The monomer–dimer gas on the deltoidal trihexagonal lattice with two types of bond

The infinite deltoidal trihexagonal lattice has sites A to F in each cell (r₁,r₂). With a bare letter meaning cell 0, the bonds of type 1 are the translates of A–B, A–C, A–F(0,−1), B–D(−1,0), C–D and D–F; those of type 2 are the translates of B–E, B–E(0,−1), C–E, C–E(1,−1), E–F and E–F(−1,0). Dimers cover bonds, no two sharing a site, with activity 2z on type 1 and z on type 2, where z = 2. Bound the pressure p = lim (ln Z)/N per site.

Bounds are rounded outwards (lower ones down, upper ones up). Gaps and percentages come from the printed numbers.

By Heilmann–Lieb the matching polynomial's roots are real, with squares x ≤ 4×5 = 20, as a path continues along bonds of total weight at most 5. So p is the mean of g(x) = ½ ln(1 + 2x), whose derivatives alternate in sign. By Godsil, ⟨xᵏ⟩ counts closed walks of length 2k on the tree of self-avoiding paths, each outward step weighted by its activity over z.

From A or D, the paths of 1, 2, … steps weigh 6, 24, 108, 468, 1932, and the closed walks of 2, 4, … steps 6, 6² + 3×2×4 = 60, 6³ + 2×6×24 + 3×2×4² + 108 = 708, then 9120 and 124116.
From B, C or F, the paths of 1, 2, … steps weigh 6, 26, 114, 466, 1962, and the closed walks of 2, 4, … steps 6, 6² + 2×2×4 + 2×5 = 62, 6³ + 2×6×26 + 2×2×4² + 2×5² + 114 = 756, then 10006 and 139116.
From E, the paths of 1, 2, … steps weigh 6, 30, 126, 486, 2022, and the closed walks of 2, 4, … steps 6, 6² + 6×5 = 66, 6³ + 2×6×30 + 6×5² + 126 = 852, then 11778 and 169116.
With six rings of 4 bonds per cell, of total weight 24, the mean first departs from that on the tree of all non-reversing paths at k = 4: 10038 − 8×24/6 = 10006.

For k = 0, 1, …, the moments mₖ = ⟨xᵏ⟩ begin 1, 6, 62, 756, 10006, 139116, 1998552, 29386832. The means of (20 − x)xᵏ begin 14, 58, 484, 5114, 61004, 783768.

A Gauss, Radau or Lobatto rule replaces the spectrum by a few weighted nodes with the same moments up to order K, fixing none, one or both ends of x's range as nodes. The others are the roots of a polynomial that is orthogonal under the weight which vanishes at those ends. The rule integrates a Hermite interpolant of g, whose remainder has one sign, so rules with a node at 0 give lower bounds and the others upper bounds.
K = 1: Lobatto gives (7/10) g(0) + (3/10) g(20), so p ≥ 0.557.
   Gauss gives g(6), so p ≤ 1.283.
K = 2: Radau gives (13/31) g(0) + (18/31) g(31/3), so p ≥ 0.892.
   Radau gives (98/111) g(29/7) + (13/111) g(20) ≈ 0.9837 + 0.2175, so p ≤ 1.202.
K = 3: Lobatto gives (853/2420) g(0) + 0.5963 g(242/29) + (173/3380) g(20) ≈ 0 + 0.8566 + 0.0950, so p ≥ 0.951.
   Gauss, from the roots of 13x² − 192x + 346, gives 0.6310 g((96 − √4718)/13) + 0.36897 g((96 + √4718)/13) ≈ 0.5203 + 0.6034, so p ≤ 1.124.
K = 4: Radau, from the roots of 173x² − 3291x + 12209, gives 0.2612 g(0) + 0.4845 g(5.051) + 0.2543 g(13.97) ≈ 0 + 0.583 + 0.428, so p ≥ 1.011.
   Radau, from the roots of 853x² − 10881x + 15589, gives 0.56145 g(1.645) + 0.41563 g(11.11) + 0.022915 g(20) ≈ 0.4088 + 0.6536 + 0.0425, so p ≤ 1.105.
K = 5: Lobatto, from the roots of 15589x² − 265764x + 843235, gives 0.2334 g(0) + 0.4540 g(4.215) + 0.3022 g(12.83) + 0.01041 g(20) ≈ 0 + 0.509 + 0.496 + 0.019, so p ≥ 1.024.
   Gauss, from the roots of 1063x³ − 24822x² + 142963x − 122442, gives 0.44194 g(1.0338) + 0.37355 g(7.5399) + 0.18451 g(14.777) ≈ 0.248 + 0.519 + 0.315, so p ≤ 1.082.
K = 6: Radau, from the roots of 183663x³ − 5040997x² + 39011988x − 74246917, gives 0.1868 g(0) + 0.37478 g(2.8336) + 0.2964 g(9.342) + 0.14202 g(15.271) ≈ 0 + 0.3555 + 0.4416 + 0.2451, so p ≥ 1.042.
   Radau, from the roots of 1968027x³ − 42245863x² + 217363452x − 158898043, gives 0.4059 g(0.8732) + 0.3649 g(6.615) + 0.22466 g(13.978) + 0.004570 g(20) ≈ 0.2050 + 0.4845 + 0.3781 + 0.0085, so p ≤ 1.077.

Gaps are relative to the last row's midpoint, p ≈ 1.06, and some odd K are skipped.
K | p ≥ | p ≤ | gap/p
6 | 1.042 | 1.077 | 3.3%
7 | 1.046 | 1.068 | 2.1%
8 | 1.052 | 1.066 | 1.3%
10 | 1.0562 | 1.0618 | 0.53%
12 | 1.0578 | 1.0602 | 0.23%
14 | 1.0584 | 1.0595 | 0.10%
These rules and 14 exact moments took 1 s. The Mayer series begins 6 − 62 + 1008 − 20012 ≈ −19060, with growing terms. Over a range of z, K = 8 gives:
z | p ≥ | p ≤
1/2 | 0.57677 | 0.57743
1 | 0.8002 | 0.8041
2 | 1.052 | 1.066
4 | 1.324 | 1.357
8 | 1.607 | 1.670
20 | 1.990 | 2.106

The covered share of the sites is ρ = ⟨zx/(1 + zx)⟩. Its derivatives in x alternate too, and the rules without the top node are Padé approximants. These are the first few.
ρ ≤ 6z/(1 + 6z) ≤ 0.9231
ρ ≥ 18z/(3 + 31z) ≥ 0.5538
ρ ≤ (78z + 346z²)/(13 + 192z + 346z²) ≤ 0.8647
ρ ≥ (1038z + 9020z²)/(173 + 3291z + 12209z²) ≥ 0.6863
ρ ≤ (6378z + 83026z² + 122442z³)/(1063 + 24822z + 142963z² + 122442z³) ≤ 0.8267
K = 14 gives 0.7781 ≤ ρ ≤ 0.7834. The Bethe approximation, which ignores rings, gives p ≈ 1.0555, and that lies 0.27% of p below the lower bound.